Inner projections for two particles on a sphere, with Rydberg-dressed repulsion

Two spin-½ fermions on the surface of a sphere in ℝ³ have H = −½(∇₁² + ∇₂²) + V, with V = 10/(1 + r⁶) along the chord r, for unit radius. E is the lowest level of symmetry ¹P°, whose states are functions of r times z₁ + z₂.

Bounds are rounded outwards (lower ones down, upper ones up). Gaps come from the printed numbers.

Write the state as f(r) times the free state with orbital momenta 0 and 1. On f, H = 1 + K + V, and means ⟨…⟩ have the weight r(4 − r²) on [0, 2]. Here Krᵏ = ¼k(k + 4) rᵏ − k² rᵏ⁻², so Kr² = −4 + 3r² and Kr³ = −9r + (21/4)r³. Its levels are 0, 3, 8, … ⟨Krᵏ⟩ = 0 and ⟨r⟩ = 16/15 give ⟨r²⟩ = 4/3, ⟨r³⟩ = 64/35, ⟨r⁴⟩ = 8/3, ⟨r⁵⟩ = 256/63, ⟨r⁶⟩ = 32/5, ⟨r⁷⟩ = 1024/99, ⟨r⁸⟩ = 256/15, ⟨r⁹⟩ = 4096/143, ⟨r¹⁰⟩ = 1024/21, ⟨r¹¹⟩ = 16384/195 and ⟨r¹²⟩ = 1024/7.

Schwarz's inequality gives V ≥ |g⟩⟨g|/⟨g²/V⟩ for any g. Choosing g = (K − ε)f makes this weaker repulsion solvable: it lifts as many of K's levels above ε as the quadratic form G = ⟨fg⟩ + ⟨g²/V⟩ has negative directions. Try f = 1, with Kf = 0 and 1/V = (1 + r⁶)/10:
⟨(1 + r⁶)f²⟩ = ⟨1 + r⁶⟩ = 1 + 32/5 = 37/5.
So G = (37/50)ε² − ε, negative from 0 to 1.351. Hence E − 1 ≥ 1.351.

At ε = 2.183, one level must be lifted:
f = 1 + 27r² + 4.4r³
g = −110.183 − 39.6r + 22.059r² + 13.4948r³
⟨fg⟩ ≈ ⟨−110.183 − 39.6r − 2952.88r² − 1540.51r³ + 421.353r⁴ + 461.419r⁵ + 59.3771r⁶⟩ ≈ −3527.94
⟨g²/V⟩ ≈ ⟨1214.03 + 872.649r − 329.289r² − 472.087r³ − 58.2189r⁴ + 59.5364r⁵ + 1232.24r⁶ + 872.649r⁷ − 329.289r⁸ − 472.087r⁹ − 58.2189r¹⁰ + 59.5364r¹¹ + 18.211r¹²⟩ ≈ 3527.16.
G ≈ −0.78 < 0, so E − 1 ≥ 2.183. Bazley's projection on 1, 2, 4, 8 and 16 of K's eigenfunctions gives 1.351, 2.165, 2.221, 2.23957 and 2.239700691.

Building f from the first n of 1, r², r³, …, with Rayleigh–Ritz in the same, encloses E − 1. Gaps are relative to V's shift of this level, about 2.24.
n | lower | upper | gap | time
2 | 2.16 | 2.29 | 5.8% | 9 ms
3 | 2.183 | 2.248 | 2.9% | 10 ms
4 | 2.2329 | 2.2407 | 0.35% | 10 ms
6 | 2.23883 | 2.23975 | 0.041% | 30 ms
8 | 2.23956 | 2.23971 | 0.0067% | 40 ms
12 | 2.2396966 | 2.2397008 | 0.00019% | 70 ms
16 | 2.23970059 | 2.23970071 | 5.4×10⁻⁶% | 0.12 s
24 | 2.23970069923 | 2.23970069929 | 2.7×10⁻⁹% | 0.25 s
So 3.23970069923 ≤ E ≤ 3.23970069929.